A Delsarte–Yudin test of the harmonic frame {0, 1, 2, 4} modulo 7 as a ground state of −r on ℂP³

N = 7 pure states of a system with 4 levels act as classical particles. Unit vectors x and y have the distance r = √(1 − |⟨x,y⟩|²). The energy E sums −r over all 21 pairs, and E₀ is its minimum. The candidate is the states with amplitudes ω^(ja)/√4, where ω = exp(2πi/7), a runs over 0, 1, 2, 4, and j = 0, …, 6.

Bounds are rounded outwards (lower ones down, upper ones up).

Among the a, the differences 1, 2, …, 3 modulo 7 occur 2, 2, 2 times. So |Σ ω^(ja)|² = 2, 2, 2 for j = 1, …, 3, and dividing by 16 gives the squared overlaps.

With t = |⟨x,y⟩|², a pair has f(t) = −(1 − t)^(1/2). The zonal polynomials of ℂP³ are P₁ = (4t − 1)/3, P₂ = (15t² − 10t + 1)/6, P₃ = (56t³ − 63t² + 18t − 1)/10, … Decimals are calculated from unrounded values, and then rounded.
t | partners n | f | P₁ | P₂ | P₃
1/8 | 6 | −0.93541435 | −1/6 | −1/384 | 3/80
So E/N = ½ Σ n f = −2.806243. The candidate's structure factors S_k = 1 + Σ n P_k are S₁ = 0, S₂ = 63/64, S₃ = 49/40, so it's a 1-design. Any configuration's S_k are sums of squares, and for h = Σ c_k P_k,
2E/N = 7c₀ − h(1) + Σ n (f − h) + Σ_(k≥1) c_k S_k.
A bound needs h ≤ f and c₁, c₂, … ≥ 0.

Equality needs h to touch f at the candidate's value of t, tangentially. That takes degree 1, which the design's strength covers. At t = 1/8, f = −0.93541435 and f′ = 0.53452248, so the tangent is h = −0.86859904 + 0.40089186 P₁. The slack f − h = (t − 1/8)² f⁽²⁾(ξ)/2 is nonnegative, like every derivative of f.

Hence E₀/N ≥ (7c₀ − h(1))/2 ≈ (7 × (−0.86859904) − (−0.4677072))/2. Both slack sums vanish exactly on the candidate, so it is a ground state, and −2.806244 ≤ E₀/N ≤ −2.806243. Newton's products have no negative coefficient on P₁, P₂, …, so the proof works for every f with nonnegative derivatives: the candidate is universally optimal in Cohn and Kumar's sense.